NH⁷⁺ at a bond length of 0.4, lowest π state: finding a lower bound with a short, complete proof

An electron moves around two fixed nuclei on the z axis: A, of charge 7, at z = −0.2, and B, of charge 1, at z = 0.2. Its distances are a from A and b from B. E is the lowest level with angular momentum 1 about the z axis. In atomic units, without the constant Coulomb energy between A and B,
  H = −∇²/2 + V, with V = −7/a − 1/b.
A large variational calculation gives a computed E, which guides the searches but is not used in the proofs. The task is to prove a lower bound without a basis set, and to find an upper bound.

Use the prolate spheroidal coordinates λ = 5(a + b)/2 and μ = 5(a − b)/2, and let p = λ² − μ², so that λ ≥ 1, −1 ≤ μ ≤ 1 and V = 30μ/p − 40λ/p. The lowest state is unique and has no nodes beyond those that its symmetry forces, so it is χ times a function of λ and μ, where χ = x + iy. As ∇²χ = 0, ∇²(χf) = χΔf, where Δf = ∇²f + 2∇χ·∇f/χ. Then
  |∇λ|² = 25(λ² − 1)/p, |∇μ|² = 25(1 − μ²)/p, ∇λ·∇μ = 0, Δλ = 100λ/p, Δμ = −100μ/p.

The local energy of φ = χ exp(−S) is
  W = Hφ/φ = V + ΔS/2 − |∇S|²/2.
For any state ψ of this form, integration by parts gives ⟨ψ|H − W|ψ⟩ = ∫|∇ψ − ψ∇φ/φ|²/2 ≥ 0, so E ≥ inf W (Barta's inequality). Here S must be finite inside the region. It may have cusps, but no kink across a surface, which would add a delta function to W. To be checked by hand, the proof must be short, so allow at most 15 terms in the numerator of W minus a constant, as one fraction in λ and μ. Limits are for ε → 0⁺. Proved bounds are rounded outwards, the window comes from the printed bounds, and its percentage is rounded up.

A beam search adds simple terms to S one at a time, within that limit, with constants sized from the variational calculation. At each step it keeps up to three forms of S, judged by their gap to the computed E and the length of the numerator, and in all it tries about 20. The steps below retrace the start of the winning form, and show in hindsight that all but the last fall short of the final bound. Each new term is compared with others that are picked afterwards, from those that do clearly worse, or from the best few of those that are too long for the search.

Start with S = αλ + βμ, for which
  W = −25α²(λ² − 1)/(2p) − 25β²(1 − μ²)/(2p) + 10(5α − 4)λ/p + 10(3 − 5β)μ/p.
A search over simple configurations finds a few that bound inf W from above.
  At λ = 3, μ = −1 (on the axis, 0.40 from A), W is W₁ = −25α²/2 + 75α/4 + 25β/4 − 75/4.
  At λ = 3, μ = 1 (on the axis, 0.40 from B), W is W₂ = −25α²/2 + 75α/4 − 25β/4 − 45/4.
So inf W ≤ W₁/2 + W₂/2 = −25α²/2 + 75α/4 − 15 = −255/32 − 25(4α − 3)²/32. Whatever the coefficients, that is at most −7.96.

Some candidates for a term γf, with all the coefficients optimized (computed):
  f | terms in the numerator | best γ | inf W
  μ²/(5 + λ) | 24 | −0.21 | −7.69
  ln(2 + λ + μ) | 15 | no gain (meaning under about 1% of what is left to gain)
  λμ² | 11 | −0.019 | −7.80
  1/λ | 9 | no gain
  μ⁴/λ² | 15 | −0.087 | −7.84
  μ²/(0.5 + μ²) | 21 | −0.046 | −7.86
Another candidate within the limit, μ²/λ, does better at this step. But the winning form has f = λμ², for which Δf = 50(λ − 3λμ²)/p, so that S = αλ + βμ + γλμ².
The winning form has one more term, ln(λ), which raises inf W to about −7.75 (computed). But no short proof is found beyond this step, so stop here.
This step's optimum has α ≈ 0.781, β ≈ 0.600 and γ ≈ −0.0190. To leave room to round the coefficients, aim for E ≥ −7.82. The best bound proved along the way is E ≥ −7.76, with S = 31λ/40 + 3μ/5 − λμ²/100 + ln(λ)/40, but its proof is not short enough to check by hand.

Round the coefficients to fractions one at a time, optimizing the rest again. Repeat with larger denominators, and keep the shortest proof found. With S = 47λ/60 + 3μ/5 − λμ²/60,
  ∂S/∂λ = 47/60 − μ²/60
  ∂S/∂μ = 3/5 − λμ/30
  ΔS = 5(31λ − 24μ + λμ²)/(2p)
Multiply W + 7.82 by D = 7200(λ² − μ²), which is positive, one part at a time:
  D(V + 7.82) = −288000λ + 216000μ + 56304λ² − 56304μ²
  DΔS/2 = 279000λ − 216000μ + 9000λμ²
  D|∇S|²/2 = 25(47 − μ²)²(λ² − 1) + 100(1 − μ²)(18 − λμ)²
    = −22825 + 55225λ² − 3600λμ − 30050μ² − 2250λ²μ² + 3600λμ³ − 25μ⁴ − 75λ²μ⁴
  N = D(W + 7.82) = 22825 − 9000λ + 1079λ² + 3600λμ − 26254μ² + 9000λμ² + 2250λ²μ² − 3600λμ³ + 25μ⁴ + 75λ²μ⁴
W is lowest near λ = 4.8, μ = −0.12, so try simple squares, including some that are small there, along with factors that can't be negative in any configuration, and choose among them by linear programming:
  N = 850(1 − μ²)(4 − λ)² + 120(1 − μ²)(3 + 5λμ)² + 1537(1 − μ²)(5 − λ)²/8 + 30(1 − μ²)²(5 − λ)² + 1115μ²(λ + μ²)(λ − 1)/4 + μ²(697 + 24305μ²)(λ² − 1)/8 + 5(1 − μ²)²(4147 + 34λ + 11λ²)/8
In the final forms, every term is a product of squares and of factors that are nonnegative in the allowed ranges, so W ≥ −7.82 everywhere, and E ≥ −7.82.

For an upper bound, try ψ = χP exp(−S), with S = αλ and P a polynomial. With the parameters optimized (computed), a constant polynomial gives −7.150.
For one more term in it, 10 candidates are tried. The best, and a few of those that do clearly worse, would give:
  λ³: −7.151
  μ: −7.597
  λ²μ²: −7.151
Keep μ.
The other nine are tried for the next term, and are listed in the same way:
  λ: −7.597
  μ²: −7.626
  μ⁴: −7.619
  λ²: −7.597
Keep μ².

Take S = 10λ/13 and P = 13 − 8μ + 3μ². By the variational principle E ≤ ⟨WP² + |∇P|²/2⟩/⟨P²⟩, where ⟨X⟩ is the mean of X with weight |χ|² exp(−2S). Here
  W = V + ΔS/2 − |∇S|²/2 = 10(125 − 26λ + 507μ − 125λ²)/(169p)
  P² = 169 − 208μ + 142μ² − 48μ³ + 9μ⁴
  |∇P|²/2 = 50(16 − 24μ − 7μ² + 24μ³ − 9μ⁴)/p
The volume element times |χ|² is proportional to (1 − μ²)(λ² − 1)(λ² − μ²), with μ from −1 to 1 and λ from 1 to ∞. Every integrand is then a polynomial times exp(−kλ), and the integrals Aₙ of λⁿ exp(−kλ) obey Aₙ = A₀ + nAₙ₋₁/k.
With the exact means, ⟨P²⟩ ≈ 197.26 and ⟨WP² + |∇P|²/2⟩ ≈ −1504.3, which proves E ≤ −7.625.

Together, −7.82 ≤ E ≤ −7.625, a window of 0.195. The continuum for this symmetry starts at 0, so the state is bound, and the window is at most 2.6% of its binding energy.